One hole at infinite repulsion on a graph of five sites and seven bonds

Four electrons, at most one to a site, move with the hopping T for each spin, whose one-particle matrix is also called T. For this Hamiltonian H, enclose the lowest eigenvalue E₀, and compare it with the fully polarized states, for
  (a) T = −(c₁†c₂ + c₁†c₃ + 3c₂†c₃ + c₂†c₄ + c₂†c₅ + c₃†c₄ + c₃†c₅ + h.c.)
  (b) T = −(3c₁†c₂ + 2c₁†c₃ + 3c₂†c₃ + 3c₂†c₄ + 3c₂†c₅ + 2c₃†c₄ + 2c₃†c₅ + h.c.)

Bounds are rounded outwards (lower ones down, upper ones up). Percentages come from the rounded numbers as printed.

(a) Split a state by the hole's site. Each hop maps one part unitarily onto another, so by Cauchy–Schwarz the energy is at least that of one particle whose amplitudes are the parts' norms, with every hopping negative (Nagaoka). For a positive vector, the least ratio of image to vector bounds that matrix from below. The negative hoppings map (11, 24, 24, 11, 11) to (−48, −105, −105, −48, −48), so E₀ ≥ −35/8 = −4.375.

Among polarized electrons the hole moves with −T. For the hole's amplitudes x in a polarized state, xᵀ(3 − T)x = (1/3)(3x₁ + x₂ + x₃)² + (1/3)(x₂ + x₃ + 3x₄)² + (1/3)(x₂ + x₃ + 3x₅)² + 2(x₂ + x₃)², so no polarized state lies below −3.

Pair the electrons instead, in singlets (i,j) = (c†ᵢ↑c†ⱼ↓ + c†ⱼ↑c†ᵢ↓)/√2, and add up one pairing for each site of the hole:
hole | singlets | amplitude a
1 | (2,3)(4,5) | 2
2 | (1,3)(4,5) | 4
3 | (1,2)(4,5) | 4
4 | (1,5)(2,3) | −1
5 | (1,4)(2,3) | −1
A hop moves one end of a singlet, and each loop of 2k sites by which two pairings differ gives their overlap a factor (−½)ᵏ⁻¹. The hops have the overlaps 1 on 1–2, 1–3, 2–3; −1/2 on 2–4, 2–5, 3–4, 3–5. So ⟨H⟩ = −2Σ |Tᵢⱼ|·overlap·aᵢaⱼ/Σ aᵢ² = −2(8 + 8 + 48 + 2 + 2 + 2 + 2)/38 = −72/19 ≤ −3.7894, and no ground state is fully polarized.

Hence −4.375 ≤ E₀ ≤ −3.7894, a gap of 15% of the trial energy's depth below the spectrum's mean (at 0). Numerically (uncertified) E₀ ≈ −4.0000, so the lower bound has 64% of the slack.

(b) The negative hoppings map (15, 25, 21, 15, 15) to (−117, −198, −165, −117, −117), so E₀ ≥ −7.92.

For the hole's amplitudes x in a polarized state, xᵀ(11/2 − T)x = (1/22)(11x₁ + 6x₂ + 4x₃)² + (1/22)(6x₂ + 4x₃ + 11x₄)² + (1/22)(6x₂ + 4x₃ + 11x₅)² + (1/286)(13x₂ − 6x₃)² + (83/26)x₃², so no polarized state lies below −11/2.

Pair the electrons instead:
hole | singlets | amplitude a
1 | (2,3)(4,5) | 5
2 | (1,3)(4,5) | 7
3 | (1,2)(4,5) | 4
4 | (1,3)(2,5) | 3
5 | (1,3)(2,4) | 3
The hops have the overlaps 1 on 1–2, 1–3, 2–3, 2–4, 2–5; −1/2 on 3–4, 3–5. So ⟨H⟩ = −2(105 + 40 + 84 + 63 + 63 − 12 − 12)/108 = −331/54 ≤ −6.1296, and no ground state is fully polarized.

Hence −7.92 ≤ E₀ ≤ −6.1296, a gap of 29% of the trial energy's depth below the spectrum's mean (at 0). Numerically E₀ ≈ −6.8654, so the lower bound has 59% of the slack.